Three qubits on a chain with ZZ coupling, and one mode with transverse coupling

With Pauli matrices X, Y, Z and an untruncated oscillator a, in units of a's quantum,
H = 0.25(Z₁ + Z₂) + 0.5Z₃ + 0.5(Z₁Z₂ + Z₂Z₃) + a†a + 0.4(X₁ − X₂ + X₃)(a + a†).
Bound the ground energy E from below, by sums of squares and by constraints on the ground state's moments.

Bounds are rounded outwards (lower ones down, upper ones up). Gaps and percentages come from the printed numbers, unless stated otherwise.

H is real and commutes with Z₁Z₂Z₃(−1)^(a†a). A Ritz state with up to 12 quanta gives E ≤ −1.87217429, which is S ≈ 0.372 below the uncoupled level at −1.500. Dropping the square A†A with A = 0.4(X₁ − X₂ + X₃) + a leaves −0.48 + 0.25(Z₁ + Z₂) + 0.5Z₃ + 0.32(X₁X₂ − X₁X₃ + X₂X₃) + 0.5(Z₁Z₂ + Z₂Z₃), so E ≥ −2.2288, a gap of 0.96 S.

Any other squares A†A may be dropped too, if what remains acts on the qubits alone. Letting A combine a, a† and qubit operators of the same symmetry gives −1.9157, closing 88% of that gap. Further terms in A, the best pair first, with the runners-up in brackets:
X₁X₃a and X₁X₃a†: −1.8751, 99% closed (in their place, the pair with X₂X₃a would reach about −1.8814 and that with Z₁Z₂a −1.8873).
Y₁Z₂Y₃a and Y₁Z₂Y₃a†: −1.87276, 99.8% closed (in their place, the pair with Z₁Z₂Z₃a would reach about −1.87276 and that with Y₁Y₂Z₃a −1.87282).

Pruned and rounded, such a certificate is H = R + Σ Qᵢⱼvᵢ†vⱼ, with Q positive semidefinite and given by its lower triangle:
v = (X₁, X₂, X₃, iY₃, iY₁Z₂, iY₂Z₃, a, a†, X₁X₃a, X₁X₃a†),
Q = [0.162; −0.16, 0.169; 0.16, −0.17, 0.174; −0.079, 0.094, −0.099, 0.07; −0.081, 0.096, −0.101, 0.07, 0.073; 0.082, −0.098, 0.103, −0.072, −0.073, 0.076; 0.316, −0.286, 0.277, −0.099, −0.101, 0.103, 0.725; 0.084, −0.114, 0.123, −0.099, −0.101, 0.103, 0.058, 0.157; 0.072, −0.086, 0.09, −0.063, −0.064, 0.066, 0.091, 0.091, 0.059; −0.072, 0.086, −0.09, 0.063, 0.064, −0.066, −0.091, −0.091, −0.058, 0.059].
Expanding reproduces H's terms with oscillators, for example:
X₁a: 0.316 + 0.084 + 0.09 − 0.09 = 0.4
X₂a: −0.286 − 0.114 = −0.4
X₃a: 0.072 − 0.072 + 0.277 + 0.123 = 0.4
a†a: 0.725 + 0.157 + 0.059 + 0.059 = 1
iY₃a: 0.099 − 0.099 = 0
iY₁Z₂a: 0.101 − 0.101 = 0
X₁Z₃a: 0.063 − 0.063 = 0
iY₂Z₃a: −0.103 + 0.103 = 0
X₁X₂X₃a: −0.086 + 0.086 = 0
X₁Y₂Y₃a: 0.066 − 0.066 = 0
What remains is R = −0.94 + 0.25(Z₁ + Z₂) + 0.302Z₃ + 0.32X₁X₂ − 0.192Y₁Y₂ + 0.338Z₁Z₂ − 0.138X₁X₃ + 0.34X₂X₃ − 0.206Y₂Y₃ + 0.304Z₂Z₃ − 0.14Y₁Z₂Y₃, whose lowest eigenvalue gives E ≥ −1.95. This short version closes 78% of the first gap.

Allowing every A that is linear in the oscillator is the same as minimizing ⟨H⟩ over moments of degree 2 with all ⟨A†A⟩ ≥ 0, and gives −1.872243. An eigenstate also has ⟨[H, O]⟩ = 0, which that optimum violates. Of the most violated cases, these four gain most, with shares from unrounded bounds:
[H, X₁Z₃a] = −0.4Z₃ − 0.4iX₁Y₃ + 0.4X₁X₂Z₃ − X₁Z₃a + 0.5iY₁Z₃a + iY₁Z₂Z₃a − 0.8i(X₁Y₃a² + X₁Y₃a†a) has the mean −0.0049. Imposed alone, it closes 15% of what is left.
[H, X₂Z₃a] = 0.4Z₃ − 0.4iX₂Y₃ − 0.4X₁X₂Z₃ + iY₂a − X₂Z₃a + 0.5iY₂Z₃a + iZ₁Y₂Z₃a − 0.8i(X₂Y₃a² + X₂Y₃a†a) has the mean 0.0045. Imposed alone, it closes 13% of what is left.
[H, Z₁Z₂X₃a] = −0.4Z₁Z₂ − 0.4i(Y₁Z₂X₃ − Z₁Y₂X₃) + iZ₁Y₃a − Z₁Z₂X₃a + iZ₁Z₂Y₃a − 0.8i(Y₁Z₂X₃a² + Y₁Z₂X₃a†a − Z₁Y₂X₃a² − Z₁Y₂X₃a†a) has the mean 0.0050. Imposed alone, it closes 9.7% of what is left.
[H, Y₁Y₂X₃a] = −0.4Y₁Y₂ − 0.4i(Y₁Z₂X₃ − Z₁Y₂X₃) − 0.5i(X₁Y₂X₃a + Y₁X₂X₃a) − Y₁Y₂X₃a + iY₁Y₂Y₃a − 0.8i(Y₁Z₂X₃a² + Y₁Z₂X₃a†a − Z₁Y₂X₃a² − Z₁Y₂X₃a†a) has the mean 0.0043. Imposed alone, it closes 7.7% of what is left.
A ground state has ⟨O†[H, O]⟩ ≥ 0 as well, since O cannot lower its energy. One case limits the fourth moment:
O = a²: ⟨0.8(X₁a†²a − X₂a†²a + X₃a†²a) + 2a†²a²⟩ ≤ 0.

In the table O runs over the products whose commutator fits the degree, and ⟨Oᵢ†[H, Oⱼ]⟩ is a positive matrix. A row keeps the bound from a subset of its constraints if that came out higher.
constraints | moments | lower bound | gap/S | time
degree 2: squares | 103 | −1.872243 | 1.8e-4 | 40 ms
and [H, O] | 103 | −1.87217431 | 5.4e-8 | 50 ms
and O†[H, O] | 103 | −1.87217430 | 2.7e-8 | 0.4 s
degree 4: squares alone | 251 | −1.872243 | 1.8e-4 | 0.3 s
and O†[H, O] for O = a² | 251 | −1.8721774 | 8.4e-6 | 0.2 s
and [H, O] | 251 | −1.87217430 | 2.7e-8 | 0.3 s
and O†[H, O] | 251 | −1.87217430* | 2.7e-8 | 4 s
*Proved, but the solver was too inaccurate to tell whether these constraints give more.
Squares of degree 4 alone gain nothing, as their quartic terms cannot cancel. The solver's residuals are bounded with the ground state's ‖aᵏψ‖ ≤ 1.2ᵏ, which follows from taking those powers for O. Maximizing ⟨H⟩ under the last row's constraints gives E ≤ −1.872111 with no trial state.

With ⟨H⟩ held below the Ritz bound, the sixth row encloses these moments of the equal mixture of ground states:
moment | first row's optimum (uncertified) | proved
⟨Z₁⟩ | −0.614 | [−0.6155, −0.6154]
⟨Z₂⟩ | 0.536 | [0.5364, 0.5365]
⟨Z₃⟩ | −0.726 | [−0.7277, −0.7276]
⟨Z₁Z₂⟩ | −0.586 | [−0.5852, −0.5851]
⟨Z₂Z₃⟩ | −0.571 | [−0.5705, −0.5704]
⟨X₁a⟩ | −0.656 | [−0.6558, −0.6557]
⟨X₂a⟩ | 0.675 | [0.6746, 0.6747]
⟨X₃a⟩ | −0.594 | [−0.5928, −0.5927]
⟨a²⟩ | 0.770 | [0.7692, 0.7693]